Smearing bounds for an electron gas in two bands

Point charges Z fill space on a rigid background of charge density −3/(4πr_s³), with Coulomb forces, in Hartree units. We bound the ground-state energy per particle, ε, at r_s = 0.3, 2, 20 and 80.

Species | Fixed share | Z | Principal masses | Statistics
A | 0.3 | 1 | 1 | Fermi, two flavours
B | 0.7 | 1 | 4, 4, 80 | Fermi, two flavours

Bounds are rounded outwards (lower ones down, upper ones up), and each species' trial energy is rounded up. Gaps come from the printed numbers.

Following Lieb and Narnhofer, smear each charge over a radius R, with a share Q(y) of it within yR. By Newton's theorem that lowers the repulsion, and with the self-energies Z²α/R added the electrostatic energy is positive. Here α = (1 + ∫₀¹Q²/y² dy)/2. The background costs ZβR²/(2r_s³) more, with β = ∫₀¹y² dQ. The best R = r_s∛(Zα/β) bounds the potential energy by −cZ^(5/3)/r_s, where c = (3/2)∛(α²β).

(a) The density ∝ y(1 + 5y)(1 − y⁵) has Q = (9/23)y⁴ + (36/23)y⁵ − (4/23)y⁹ − (18/23)y¹⁰, so Q²/y² = (81/529)y⁶ + (648/529)y⁷ + (1296/529)y⁸ − (72/529)y¹¹ − (612/529)y¹² − (1296/529)y¹³ + (16/529)y¹⁶ + (144/529)y¹⁷ + (324/529)y¹⁸. Then 2α = 1 + 81/3703 + 81/529 + 144/529 − 6/529 − 612/6877 − 648/3703 + 16/8993 + 8/529 + 324/10051 = 2712205/2221271, and β = 6/23 + 180/161 − 36/253 − 15/23 = 45/77. So ∛(α/β) = 1.015 and c ≤ 0.9026.

(b) The density ∝ y(1 + 5y)(1 − y) has Q = (15/13)y⁴ + (48/13)y⁵ − (50/13)y⁶, so Q²/y² = (225/169)y⁶ + (1440/169)y⁷ + (804/169)y⁸ − (4800/169)y⁹ + (2500/169)y¹⁰. Then 2α = 1 + 225/1183 + 180/169 + 268/507 − 480/169 + 2500/1859 = 50300/39039, and β = 10/13 + 240/91 − 75/26 = 95/182. So ∛(α/β) = 1.073 and c ≤ 0.9009.

(c) The density ∝ y(1 + 2y)(1 − y) has Q = (15/7)y⁴ + (12/7)y⁵ − (20/7)y⁶, so Q²/y² = (225/49)y⁶ + (360/49)y⁷ − (456/49)y⁸ − (480/49)y⁹ + (400/49)y¹⁰. Then 2α = 1 + 225/343 + 45/49 − 152/147 − 48/49 + 400/539 = 14747/11319, and β = 10/7 + 60/49 − 15/7 = 25/49. So ∛(α/β) = 1.085 and c ≤ 0.9008.

The uniform ball has α = β = 3/5 and c = 9/10, the best of these. Ideal Fermi seas, with the masses' geometric mean, bound the kinetic energy by (0.3 × 0.49517 + 0.7 × 0.080230)/r_s² = 0.20471/r_s². From above, fermions take the best of a Fermi sea, a polarized one and a polarized determinant of Gaussians on a bcc lattice. The species are either mixed but independent, or apart in neutral domains, and the table has each one's energy per particle.

r_s | 0.3 | 2 | 20 | 80
ε ≥, (a) | −0.735 | −0.4002 | −0.04462 | −0.01126
ε ≥, (b) | −0.729 | −0.3993 | −0.04454 | −0.01123
ε ≥, (c) | −0.729 | −0.3993 | −0.04453 | −0.01123
ε ≥, uniform balls | −0.726 | −0.3989 | −0.04449 | −0.01122
A mixed | 4.480 (sea) | −0.0295 (sea) | −0.02081 (crystal) | −0.00634 (crystal)
B mixed | −0.244 (sea) | −0.2149 (crystal) | −0.03397 (crystal) | −0.00921 (crystal)
ε ≤, mixed | 1.174 | −0.1592 | −0.03002 | −0.00834
A apart | 10.751 (sea) | 0.0472 (sea) | −0.02805 (crystal) | −0.00909 (crystal)
B apart | −0.148 (sea) | −0.2303 (crystal) | −0.03785 (crystal) | −0.01033 (crystal)
ε ≤, apart | 3.122 | −0.1470 | −0.03491 | −0.00995
best gap/(0.9/r_s) | 63% | 53% | 21% | 11%

With each species in its own neutral domain, the kinetic bound becomes 0.40272/r_s², so ε ≥ 1.474 at r_s = 0.3. That exceeds the upper bound, so there they don't separate in that way.